The one-dimensional soft-Coulomb model of H₄²⁺

Two electrons on a continuous line repel by w(r) = 1/√(r² + 1), in atomic units. Fixed nuclei of charges 1, 1, 1 and 1 at x = −2.25, −0.75, 0.75 and 2.25 attract each with v(x) = −1/√((x + 2.25)² + 1) − 1/√((x + 0.75)² + 1) − 1/√((x − 0.75)² + 1) − 1/√((x − 2.25)² + 1). E is the lowest singlet, and E′ the lowest triplet. Nuclear repulsion is not included.

Bounds, including those on v and orbital energies, are rounded outwards (lower ones down, upper ones up). Gaps come from the printed numbers.

Cutting the line at ±8 with Neumann conditions can only lower E, and v ≥ −0.519 outside. With one or two electrons out there, their repulsion dropped and the rest bounded as below, the energy is at least −2.250 − 0.519 = −2.769 or −2 × 0.519 = −1.038. So a lower bound for |x| < 8 holds on the whole line, up to −2.769.

At the nuclei, v(0.75) = −1/√10 − 1/√3.25 − 1 − 1/√3.25 = −2.426 and v(2.25) = −1/√21.25 − 1/√10 − 1/√3.25 − 1 = −2.088. Inside the cuts, orbitals 1 to 4 have energies of at least −2.250, −1.855, −1.437, −1.048. Dropping w gives E ≥ −2 × 2.250 = −4.500.

A preliminary trial state gives E ≤ −3.88. Bazley's inequality w ≥ P[P(w + c)⁻¹P]⁻¹P − c holds for any projection P and shift c > 0. If P keeps the orbital products with energy under the cutoff −3.88 + c, all others stay at or above −3.88, and a finite matrix gives the bound. For the orbitals (1,1) alone, ⟨w⟩ ≈ 0.674 would become 1/1.3287 − 0.15 ≈ 0.603 at c = 0.15. The cutoff −3.73 keeps (1,1) and (1,2), where 1/(w + 0.15) ≈ [[1.329, 0], [0, 1.310]]. From unrounded entries and orbital energies, H becomes [[−3.8954, 0], [0, −3.4902]], which gives −3.896. The best trial state's main configurations in the first eight orbitals have these uncertified weights.
orbitals | energy | in that matrix's lowest state | in the best trial state
(1,1) | −2 × 2.250 = −4.500 | 1.0000 | 0.9117
(2,2) | −2 × 1.855 = −3.710 | left out | 0.0457
(1,3) | −2.250 − 1.437 = −3.687 | left out | 0.0410
(2,4) | −1.855 − 1.048 = −2.903 | left out | 0.0006
(3,3) | −2 × 1.437 = −2.874 | left out | 0.0005
all others | – | under 0.0005 | 0.0005

Rayleigh–Ritz with walls at ±8 gives upper bounds, and gaps are relative to w's effect, 0.613.
c | cutoff | Neumann states | lower | upper | gap | time
0.15 | −3.73 | 2 | −3.896 | −3.823 | 12% | 40 ms
0.7 | −3.18 | 6 | −3.8882 | −3.8841 | 0.67% | 30 ms
1.5 | −2.38 | 15 | −3.88704 | −3.88610 | 0.15% | 30 ms
3 | −0.88 | 44 | −3.88678 | −3.88661 | 0.028% | 30 ms
10 | 6.12 | 200 | −3.8867291 | −3.8867257 | 0.00055% | 60 ms
So −3.8867291 ≤ E ≤ −3.8867257. Removing one electron leaves H₄³⁺ in [−2.24904, −2.24903], costing 1.6376857 to 1.6376991.

The same method encloses the other state.
state | bound without w (inside the cuts) | main orbitals and weight | lower | upper | minus E
lowest triplet | −4.105 | (1,2), 97% | −3.7123525 | −3.7123486 | [0.1743732, 0.1743805]

Moving the four nuclei gives:
spacings | nuclear repulsion | that plus E | E′ − E
0.5, 0.5, 0.5 | 3w(0.5) + 2w(1) + w(1.5) = 4.6522 | [−0.55363, −0.55362] | [0.72470, 0.72472]
1, 1, 1 | 3w(1) + 2w(2) + w(3) = 3.3320 | [−1.15906, −1.15905] | [0.37999, 0.38001]
1.5, 1.5, 1.5 | 3w(1.5) + 2w(3) + w(4.5) = 2.51348658 | [−1.3732426, −1.3732391] | [0.1743732, 0.1743805]
2, 2, 2 | 3w(2) + 2w(4) + w(6) = 1.9911 | [−1.44116, −1.44115] | [0.07666, 0.07668]
3, 3, 3 | 3w(3) + 2w(6) + w(9) = 1.3879 | [−1.43462, −1.43460] | [0.01584, 0.01586]
So along this path the total has a local minimum between (1.5, 1.5, 1.5) and (3, 3, 3).